The order of the low levels of BHeH⁶⁺ (isosceles triangle with apex angle 90°, R = 1 bohr)

Two electrons move in the continuum around fixed nuclei: B and He are each a distance R from H, at an angle of 90°, where R = 1. In atomic units Ĥ = h₁ + h₂ + 1/r₁₂, with h = −∇²/2 − 5/r_B − 1/r_H − 2/r_He. Energies omit the nuclear repulsion, 2/1 + 5/1 + 10/1.4142 ≈ 14.071. The point group is Cs, with B at (0.45, 0, 0), H at (−0.38, −0.55, 0) and He at (−0.94, 0.28, 0). Levels are numbered 1¹A′, 2¹A′, … in each sector. How much of their order can be proved?

Bounds are rounded outwards (lower ones down, upper ones up). Gaps come from the printed numbers.

The states of h below −2.6 are counted by the eigenvalues above 1 of its Birman–Schwinger kernel. Expanding that in 1518 Sturmians, with a bound on the rest, shows that eigenvalue number 14 is at most 0.971, so there are only 13: 9×a′ + 4×a″. Gaussian orbitals |i⟩ approximate those, and 8×a′ + 3×a″ more allow for correlation. Bounds on their residuals prove h ≥ Σ eᵢ|i⟩⟨i| − 2.6(1 − P), where P projects on all 24. These are the main ones used below, with their radius about the centre of charge, their mean inverse distance from each kind of centre (which shows where they sit) and their e:

orbital | √⟨r²⟩ | ⟨1/r_B⟩ | ⟨1/r_H⟩ | ⟨1/r_He⟩ | e
1a′ | 0.558 | 4.99 | 1.01 | 0.71 | −14.934
2a′ | 0.909 | 1.11 | 1.47 | 1.71 | −7.075
3a′ | 1.02 | 1.23 | 1.27 | 0.94 | −5.605
1a″ | 1.03 | 1.31 | 0.91 | 0.72 | −5.314
4a′ | 1.4 | 1.33 | 0.68 | 0.54 | −4.776
5a′ | 1.2 | 1.15 | 0.90 | 1.47 | −4.544

Without repulsion a configuration has its bare energy, the sum of its e. A state with an electron outside P is only known to lie above −14.934 − 2.6 = −17.534, a ceiling on every bound from these orbitals. Bazley's projection restores part of the repulsion: by Cauchy–Schwarz, 1/r₁₂ is at least the operator that is (Q r₁₂ Q)⁻¹ on a set Q of configurations and 0 elsewhere, so that replacement lowers every level. Here Q holds all 576 products, and the true Ĥ in the same space gives upper bounds (11 s). Each gap is relative to the level's distance below the one-electron ion at −14.928.

level | leading configuration (uncertified) | its bare energy | lower | upper | gap
1¹A′ | (1a′)² 98% | −14.934 − 14.934 = −29.868 | −27.190 | −26.882 | 2.6%
1³A′ | 1a′ 2a′ 98% | −14.934 − 7.075 = −22.009 | −21.086 | −21.065 | 0.34%
2¹A′ | 1a′ 2a′ 96% | −14.934 − 7.075 = −22.009 | −21.000 | −20.956 | 0.73%
2³A′ | 1a′ 3a′ 97% | −14.934 − 5.605 = −20.539 | −19.497 | −19.470 | 0.59%
3¹A′ | 1a′ 3a′ 94% | −14.934 − 5.605 = −20.539 | −19.411 | −19.360 | 1.2%
1³A″ | 1a′ 1a″ 97% | −14.934 − 5.314 = −20.248 | −19.151 | −19.122 | 0.69%
1¹A″ | 1a′ 1a″ 95% | −14.934 − 5.314 = −20.248 | −19.054 | −19.001 | 1.3%
3³A′ | 1a′ 4a′ 87% | −14.934 − 4.776 = −19.710 | −18.717 | −18.664 | 1.4%
4¹A′ | 1a′ 4a′ 90% | −14.934 − 4.776 = −19.710 | −18.605 | −18.477 | 3.6%
4³A′ | 1a′ 5a′ 86% | −14.934 − 4.544 = −19.478 | −18.545 | −18.485 | 1.7%
5¹A′ | 1a′ 5a′ 89% | −14.934 − 4.544 = −19.478 | −18.442 | −18.332 | 3.2%

The same calculation puts every other level at −17.809 or above, so exactly 6·1 + 5·3 = 21 states lie lower, counting each level's spin and spatial degeneracy. The proved order is 1¹A′ < 1³A′ < 2¹A′ < 2³A′ < 3¹A′ < 1³A″ < 1¹A″ < 3³A′ < {4¹A′, 4³A′} < 5¹A′, with overlapping enclosures in braces.

Separate Temple–Lehmann bounds with correlated Gaussians, listed only where they beat Bazley's and at least halve the gap, narrow 1¹A′ to [−26.8979435, −26.8978729], 1³A′ to [−21.067919, −21.067346], 1³A″ to [−19.12910, −19.12778] and 3³A′ to [−18.709, −18.686].

Where one configuration makes up at least half of both a triplet and a singlet of the same symmetry, the best of these enclosures test Hund's rule. The means are those of the pure configuration in each spin:

configuration | levels | ⟨r₁₂⟩ | ⟨1/r₁₂⟩ | singlet − triplet | lower level
1a′ 2a′ | 1³A′, 2¹A′ | 1.19, 1.16 | 0.971, 1.12 | [0.067346, 0.111919] | triplet
1a′ 3a′ | 2³A′, 3¹A′ | 1.08, 1.03 | 1.11, 1.28 | [0.059, 0.137] | triplet
1a′ 1a″ | 1³A″, 1¹A″ | 1.02, 0.961 | 1.18, 1.37 | [0.07378, 0.12810] | triplet
1a′ 4a′ | 3³A′, 4¹A′ | 1.11, 1.07 | 1.09, 1.30 | [0.081, 0.232] | triplet
1a′ 5a′ | 4³A′, 5¹A′ | 1.32, 1.29 | 0.961, 1.13 | [0.043, 0.213] | triplet